The 4pπ level of AlHe¹⁴⁺ at R = 3 bohr

An electron in ℝ³ has H = −½Δ − 13/r_A − 2/r_B in atomic units, with A and B fixed 3 apart. In ξ = (r_A+r_B)/3 and η = (r_B−r_A)/3, 4pπ has axial angular momentum m = 1, 2 nodes in ξ and no node in η. We enclose the 4pπ eigenvalue E.

Bounds are rounded outwards (lower ones down, upper ones up). Gaps and percentages come from the printed numbers, unless stated otherwise.

At R = 0 the level is the 4p state of charge 15, at −225/32. At large R, 4pπ becomes A's n = 4 parabolic state with n₁ = 2, n₂ = 0, at −169/32. The multipole series −169/32 − 2/R + 24/(13R²) − 144/(169R³) estimates −5.7743, without proof.

With E = −(2/9)p², 2r_Ar_B(H−E) splits into
X = −∂(ξ²−1)∂ + 1/(ξ²−1) + p²(ξ²−1) − 45ξ on ξ > 1 and Y = −∂(1−η²)∂ + 1/(1−η²) + p²(1−η²) − 33η on |η| < 1.
Let α be X's third eigenvalue, and β Y's lowest. Both grow with p, and they cancel at the p of 4pπ. So any p and λ with α ≥ λ ≥ −β prove E ≥ −(2/9)p², and the reverse inequalities prove the reverse.

For a lower bound take p = 5.12 and λ = 8.5, and put ν = 45/2p = 1125/256 and x = 10.24(ξ−1). Expand in Laguerre functions, f = √x e^(−x/2) Σ cₖLₖ⁽¹⁾(x), whose squared norms go as the binomials C(k+1,1). X is the diagonal 20.48(k+1) − ν(ν−1) − 45, plus D†D with D = x d/dx + x/2 − 869/256, minus 5.12/(x+20.48). D†D is a sum of squares that link neighbouring k. The last term is −1/4 plus more squares, since f²x/(x+20.48) is the minimum of (f−d)² + xd²/20.48 over a second series d with coefficients dₖ. Dropping the squares that reach k ≥ 4 can only lower X − 8.5. It leaves a diagonal tail ≥ 33.7 and this form, exact in the proof and rounded here:
−48.19c₀² − 55.41c₁² − 21.68c₂² + 53.01c₃² + (2.895c₀ + 2c₁)² + 2(1.895c₁ + 3c₂)² + 3(0.8945c₂ + 4c₃)² + 0.25(c₀ − d₀)² + 0.5(c₁ − d₁)² + 0.75(c₂ − d₂)² + (c₃ − d₃)² + 0.02441(d₀ − d₁)² + 0.07324(d₁ − d₂)² + 0.1465(d₂ − d₃)².
Gaussian elimination, here and below on the exact form, gives the pivots 0.274 (d₀), −39.8 (c₀), 0.595 (d₁), −43.3 (c₁), 0.961 (d₂), 1.84 (c₂), 1.12 (d₃), 39.3 (c₃). Each negative one counts an eigenvalue under λ, and with 2 negative pivots, α ≥ 8.5.

On series Σ (2l+1)uₗPₗ⁽¹⁾(η) of associated Legendre functions, Y + 8.5 has the form Σ C(l+1,2)[(2l+1)(l²+l−24.5)uₗ² + 33(l+2)(uₗ−uₗ₊₁)² + 26.2144(l+2)(l+3)(uₗ−uₗ₊₂)²/(2l+3)]. Dropping the squares that reach l ≥ 9 leaves a tail ≥ 65.5 and this symmetric 8×8 band matrix:
l | diagonal | to l+1 | to l+2 | pivot
1 | 94.41 | −99 | −62.91 | 94.4
2 | 442.2 | −396 | −224.7 | 338
3 | 1448 | −990 | −524.3 | 776
4 | 3791 | −1980 | −1001 | 1473
5 | 8571 | −3465 | −1694 | 2678
6 | 17430 | −5544 | −2642 | 5836
7 | 28784 | −8316 | – | 13945
8 | 40028 | – | – | 27851
With no negative pivot, β ≥ −8.5 and E ≥ −(2/9)(5.12)² ≥ −5.826.

For an upper bound keep every square, but set the coefficients with k ≥ 4 or l ≥ 9 to zero, which can only raise α and β. At p = 5.08, λ = 8.2 and ν = 1125/254, X − 8.2 gives
−48.32c₀² − 56.00c₁² − 23.03c₂² + 50.57c₃² + (2.929c₀ + 2c₁)² + 2(1.929c₁ + 3c₂)² + 3(0.9291c₂ + 4c₃)² + 4(−0.07087c₃)² + 0.25(c₀ − d₀)² + 0.5(c₁ − d₁)² + 0.75(c₂ − d₂)² + (c₃ − d₃)² + 0.02461(d₀ − d₁)² + 0.07382(d₁ − d₂)² + 0.1476(d₂ − d₃)² + 0.2461d₃²,
with pivots 0.275 (d₀), −39.7 (c₀), 0.596 (d₁), −43.6 (c₁), 0.962 (d₂), 0.767 (c₂), 1.35 (d₃), −62.9 (c₃), so α < 8.2. Y + 8.2 gives Σ C(l+1,2)[(2l+1)(l²+l−24.8)uₗ² + 33(l+2)(uₗ−uₗ₊₁)² + 25.8064(l+2)(l+3)(uₗ−uₗ₊₂)²/(2l+3)], which is about −803 at (u₁, u₂, u₃, u₄, u₅, u₆, u₇, u₈) = (32, 23, 13, 7, 3, 1, 0, 0). So β < −8.2 and E < −5.734.

Keeping N Laguerre and L Legendre terms, and tuning p, gives these bounds on E. The spreads are the distances between the two bounds on α, and on β, at the true p.
N | L | α spread | β spread | lower | upper | gap/(−E) | time
0 | 0 | – | – | −10.8 | none | – | 8 ms
4 | 2 | 0.0001 | 35 | −8.88 | −4.42 | 77% | 9 ms
4 | 4 | 0.0001 | 12 | −7.19 | −5.52 | 29% | 7 ms
4 | 6 | 0.0001 | 1 | −5.94 | −5.76 | 3.1% | 6 ms
4 | 8 | 0.0001 | 0.04 | −5.7844 | −5.7801 | 0.074% | 6 ms
4 | 10 | 0.0001 | 0.0004 | −5.780574 | −5.780517 | 0.00099% | 5 ms
5 | 12 | 9×10⁻⁷ | 2×10⁻⁶ | −5.78052531 | −5.78052499 | 5.5×10⁻⁶% | 7 ms
The first row, with no squares, solves 12p + 22.5/p − 506.25/p² = 76.25. With long cuts but one whole group of squares omitted, the bound is −7.08 without p²(1−η²) (22% too low), −6.61 without D†D (14% too low), −6.54 without 33(1−η) (13% too low) and −5.7862 without the differences of the dₖ (0.098% too low). The estimate −5.7743 was 0.11% too high.

Uncertified, the eigenfunctions of X and Y for 4pπ have ⟨ξ⟩ = 1.564, ⟨ξ²⟩ = 2.653, ⟨η⟩ = 0.834 and ⟨η²⟩ = 0.709. So ⟨1/r_A⟩ = (2/3)(1.564 + 0.834)/(2.653 − 0.709) = 0.822, ⟨1/r_B⟩ = (2/3)(1.564 − 0.834)/(2.653 − 0.709) = 0.250. Their unrounded values give ⟨−½Δ⟩ = 5.41 and, by the virial theorem, dE/dR = 0.12.

Changing B's charge at R = 3, cuts that reach a gap of 0.01% before rounding give:
Z_B | p | N | L | E
0 | 4.9 | 4 | 10 | [−5.2814, −5.2811]
0.5 | 4.9 | 4 | 10 | [−5.4059, −5.4056]
1 | 5.0 | 4 | 10 | [−5.5305, −5.5303]
1.5 | 5.0 | 4 | 9 | [−5.6559, −5.6552]
2 | 5.1 | 4 | 9 | [−5.7810, −5.7804]
2.5 | 5.2 | 4 | 9 | [−5.9064, −5.9059]
3 | 5.2 | 4 | 9 | [−6.0321, −6.0315]